Bounds on the lowest ²Σ⁺ and ⁴Σ⁺ levels of three electrons on charges 3/2, 3/2, 1/2 and 3/2 (line, R = 1.5 bohr)

Three electrons move in the continuum around fixed point charges: X(1), X(2), X(3) and X(4) lie on a line in that order, with spacing R, where R = 1.5. In atomic units Ĥ = h₁ + h₂ + h₃ + 1/r₁₂ + 1/r₁₃ + 1/r₂₃, with h = −∇²/2 − (3/2)/r_X(1) − (3/2)/r_X(2) − (1/2)/r_X(3) − (3/2)/r_X(4). Energies omit the Coulomb energy among the centres, 2·(3/4)/1.5 + (9/4)/1.5 + (3/4)/3 + (9/4)/3 + (9/4)/4.5 = 4. The point group is C∞v, of whose rotations about the z axis only multiples of 45° are used to sort the states. In each of the sectors ²Σ⁺ (totally symmetric) and ⁴Σ⁺, the levels are E₀ ≤ E₁ ≤ …, with each multiplet counted once. Enclose E₀.

Bounds are rounded outwards (lower ones and ρ down, upper ones up). Percentage gaps come from the printed numbers.

The simplest bound unites the centres. With the hydrogen-like g_A = −∇²/2 − 5/r_A, h = (3/10)g_X(1) + (3/10)g_X(2) + (1/10)g_X(3) + (3/10)g_X(4), so dropping the repulsion and filling each g's shells gives at least −28.125 for doublets (1s² 2s) and −18.75 for quartets (1s 2s 2p). The states of h below −0.635 are counted by the eigenvalues above 1 of its Birman–Schwinger kernel. Expanding that in 1540 Sturmians, with a bound on the rest, shows that eigenvalue number 26 is at most 0.983, so there are only 25: 9×σ + 5×π + 2×δ + φ. Gaussian orbitals |i⟩ approximate those, and δ + 5×σ + 3×π more allow for correlation. Bounds on their residuals prove h ≥ Σ eᵢ|i⟩⟨i| − 0.635(1 − P), where P projects on all 38. These are the main ones used below, with their radius about the centre of charge, their mean inverse distance from each kind of centre (which shows where they sit) and their e:

orbital | √⟨r²⟩ | ⟨1/r_X(1)⟩ | ⟨1/r_X(2)⟩ | ⟨1/r_X(3)⟩ | ⟨1/r_X(4)⟩ | e
1σ | 1.48 | 0.96 | 1.40 | 0.58 | 0.31 | −3.0395
2σ | 2.18 | 0.56 | 0.50 | 0.79 | 1.04 | −2.4057
3σ | 2.24 | 0.95 | 0.79 | 0.54 | 0.73 | −2.1586
1π | 2.18 | 0.48 | 0.61 | 0.48 | 0.32 | −1.5678
4σ | 2.4 | 0.44 | 0.69 | 0.69 | 0.63 | −1.4356
5σ | 3.0 | 0.44 | 0.43 | 0.52 | 0.35 | −1.2064
1δ | 3.3 | 0.31 | 0.37 | 0.34 | 0.27 | −0.9780
1φ | 4.7 | 0.23 | 0.25 | 0.24 | 0.21 | −0.6520

Without repulsion a configuration has its bare energy, the sum of its e. Bazley's projection restores part of the repulsion: by Cauchy–Schwarz, 1/r₁₂ is at least the operator that is (Q r₁₂ Q)⁻¹ on a set Q of orbital pairs and 0 elsewhere. One use of it is to split Ĥ into pairs, as half the sum of hᵢ + hⱼ + 2/rᵢⱼ. Each term is then above −4.777 (³Σ⁺) as a triplet and −4.807 (¹Σ⁺) as a singlet. That gives (3/4)(−4.777 − 4.807) ≥ −7.188 for doublets, which have on average 3/2 pairs of each kind, and (3/2)(−4.777) ≥ −7.166 for quartets, whose three pairs are all triplets. With the three projected repulsions kept together, a state with an electron outside P is only known to lie above the other two electrons' bound plus that electron's −0.635. That is a ceiling on the bounds, at −5.302 − 0.635 = −5.937 for doublets and −5.089 − 0.635 = −5.724 for quartets. With all pairs in Q, the sectors with the lowest bounds are:

sector | lowest configuration | bare | configurations | E₀ ≥
²Σ⁺ | (1σ)² 2σ | −3.0395 − 3.0395 − 2.4057 = −8.4847 | 2189 | −6.993
²Π | (1σ)² 1π | −3.0395 − 3.0395 − 1.5678 = −7.6468 | 3086 | −6.039
²Δ | (1σ)² 1δ | −3.0395 − 3.0395 − 0.9780 = −7.0570 | 2243 | ceiling
²Φ | (1σ)² 1φ | −3.0395 − 3.0395 − 0.6520 = −6.7310 | 1483 | ceiling
²Σ⁻ | 1σ (1π)² | −3.0395 − 1.5678 − 1.5678 = −6.1751 | 1279 | ceiling
⁴Σ⁺ | 1σ 2σ 3σ | −3.0395 − 2.4057 − 2.1586 = −7.6038 | 906 | −6.448
⁴Π | 1σ 2σ 1π | −3.0395 − 2.4057 − 1.5678 = −7.0130 | 1444 | −5.884
⁴Δ | 1σ 2σ 1δ | −3.0395 − 2.4057 − 0.9780 = −6.4232 | 1030 | ceiling
⁴Σ⁻ | 1σ (1π)² | −3.0395 − 1.5678 − 1.5678 = −6.1751 | 710 | ceiling
⁴Φ | 1σ 2σ 1φ | −3.0395 − 2.4057 − 0.6520 = −6.0972 | 674 | ceiling

The next bare energies in ²Σ⁺ are (1σ)² 3σ at −8.2376, 1σ (2σ)² at −7.8509 and 1σ 2σ 3σ at −7.6038. The next bare energies in ⁴Σ⁺ are 1σ 2σ 4σ at −6.8808, 1σ 2σ 5σ at −6.6516 and 1σ 3σ 4σ at −6.6337. With Q limited to pairs of the lowest orbitals (35 s in all), the ceiling and the first two levels' bounds are:

orbitals | ²Σ⁺ ceiling | E₀ ≥ | E₁ ≥ | ⁴Σ⁺ ceiling | E₀ ≥ | E₁ ≥
2 | −6.012 | −7.536 | −7.357 | −5.834 | −7.264 | −6.634
3 | −5.995 | −7.076 | −6.796 | −5.735 | −6.536 | −6.523
5 | −5.991 | −7.072 | −6.791 | −5.735 | −6.536 | −6.523
8 | −5.976 | −7.048 | −6.606 | −5.730 | −6.492 | −6.302
12 | −5.972 | −7.040 | −6.595 | −5.728 | −6.482 | −6.029
18 | −5.966 | −7.033 | −6.589 | −5.728 | −6.475 | −5.798
25 | −5.966 | −7.031 | −6.586 | −5.727 | −6.473 | −5.797
31 | −5.957 | −7.019 | −6.573 | −5.726 | −6.458 | −5.784
38 | −5.937 | −6.993 | −6.557 | −5.724 | −6.448 | −5.774

For a normalized ψ of K symmetrized correlated Gaussians, λ = ⟨Ĥ⟩ is an upper bound and r = (Ĥ − λ)ψ is the residual. If λ < ρ ≤ E₁, then (Ĥ − E₀)(Ĥ − ρ) ≥ 0, which gives Temple's E₀ ≥ λ − ‖r‖²/(ρ − λ). Even with half its kinetic energy, h is certified to stay above −4.6. So with T the electrons' kinetic energy and any s > 0, Ĥ + c ≥ (T + s)/2 for c = 13.8 + s/2. Dividing the product by Ĥ + c discounts the residual's short wavelengths, and gives the weighted bound E₀ ≥ λ − μ(ρ + c)/(ρ − λ) for a certified μ ≥ 2⟨r|(T + s)⁻¹|r⟩. Both norms are rounded up far enough to cover the rounding of λ.

²Σ⁺ has ρ = −6.557, s = 2 and c = 14.8:

K | λ | ‖r‖² | μ | Temple's bound | weighted bound | seconds
4 | −6.798 | 4.66 | 0.243 | −26.2 | −15.110 | 0.2
8 | −6.878 | 3.71 | 0.128 | −18.5 | −10.165 | 0.4
16 | −6.921 | 2.67 | 0.0541 | −14.26 | −8.147 | 1.0
32 | −6.941 | 1.68 | 0.0226 | −11.32 | −7.427 | 2.8
64 | −6.948 | 1.10 | 0.00809 | −9.77 | −7.119 | 8.8
128 | −6.9518 | 0.606 | 0.00243 | −8.49 | −7.0026 | 32
256 | −6.9526 | 0.314 | 0.000551 | −7.747 | −6.9641 | 130

In the last row ρ − λ = 0.3956, so the weighted bound subtracts 0.000551·8.243/0.3956 ≤ 0.0115.

⁴Σ⁺ has ρ = −5.774, s = 5 and c = 16.3:

K | λ | ‖r‖² | μ | Temple's bound | weighted bound | seconds
4 | −6.288 | 4.81 | 0.174 | −15.65 | −9.852 | 0.1
8 | −6.359 | 3.20 | 0.0801 | −11.83 | −7.801 | 0.3
16 | −6.401 | 2.32 | 0.0391 | −10.11 | −7.058 | 0.8
32 | −6.422 | 1.71 | 0.0153 | −9.07 | −6.671 | 2.3
64 | −6.4293 | 0.937 | 0.00448 | −7.86 | −6.5013 | 8.1
128 | −6.4311 | 0.539 | 0.00116 | −7.252 | −6.4497 | 31
256 | −6.43162 | 0.276 | 0.000259 | −6.852 | −6.43577 | 120

In the last row ρ − λ = 0.65762, so the weighted bound subtracts 0.000259·10.526/0.65762 ≤ 0.00415.

Here are the lower bounds together. In brackets is each one's gap to the best upper bound, relative to the ionization energy (the ion's ground energy, from a separate trial function, less this level's upper bound: −5.272 + 6.952 = 1.680 for ²Σ⁺) and the mean electron repulsion (1.127 for ⁴Σ⁺).

method | ²Σ⁺ | ⁴Σ⁺
united centres | −28.125 (1260%) | −18.75 (1093%)
bare | −8.4847 (91%) | −7.6038 (104%)
pairs | −7.188 (14%) | −7.166 (65%)
Bazley, 38 orbitals | −6.993 (2.4%) | −6.448 (1.5%)
Temple | −7.747 (47%) | −6.852 (37%)
weighted | −6.9641 (0.68%) | −6.43577 (0.37%)
E₀ ∈ | [−6.9641, −6.9526] | [−6.43577, −6.43162]

⁴Σ⁺ − ²Σ⁺ is in [0.51683, 0.53248], and the first row whose bound on ⁴Σ⁺ proves that order is "Bazley, 38 orbitals". Adding 4 for the centres puts ²Σ⁺ above −2.965, at least 0.410 above separated centres with one 1s electron on a charge 3/2, one 1s electron on another charge 3/2 and one 1s electron on another charge 3/2 (−9/8 − 9/8 − 9/8 = −3.375). Adding 4 for the centres puts ⁴Σ⁺ above −2.436, at least 0.939 above separated centres with one 1s electron on a charge 3/2, one 1s electron on another charge 3/2 and one 1s electron on another charge 3/2. The lowest doublet is ²Σ⁺, as the same methods give ²Π ≥ −6.039 and at least −5.937 in every other sector. The lowest quartet is ⁴Σ⁺, as the same methods give ⁴Π ≥ −5.884 and at least −5.724 in every other sector. The last trial functions have these means, which are not bounds (Σ runs over the electrons or their pairs, and equivalent centres are averaged):

state | kinetic energy | r₁₂ | Σ1/rᵢⱼ | Σ1/r_X(1) | Σ1/r_X(2) | Σ1/r_X(3) | Σ1/r_X(4)
²Σ⁺ | 3.330 | 2.96 | 1.361 | 2.339 | 2.771 | 1.790 | 2.056
⁴Σ⁺ | 3.987 | 3.22 | 1.127 | 2.411 | 2.561 | 1.811 | 2.122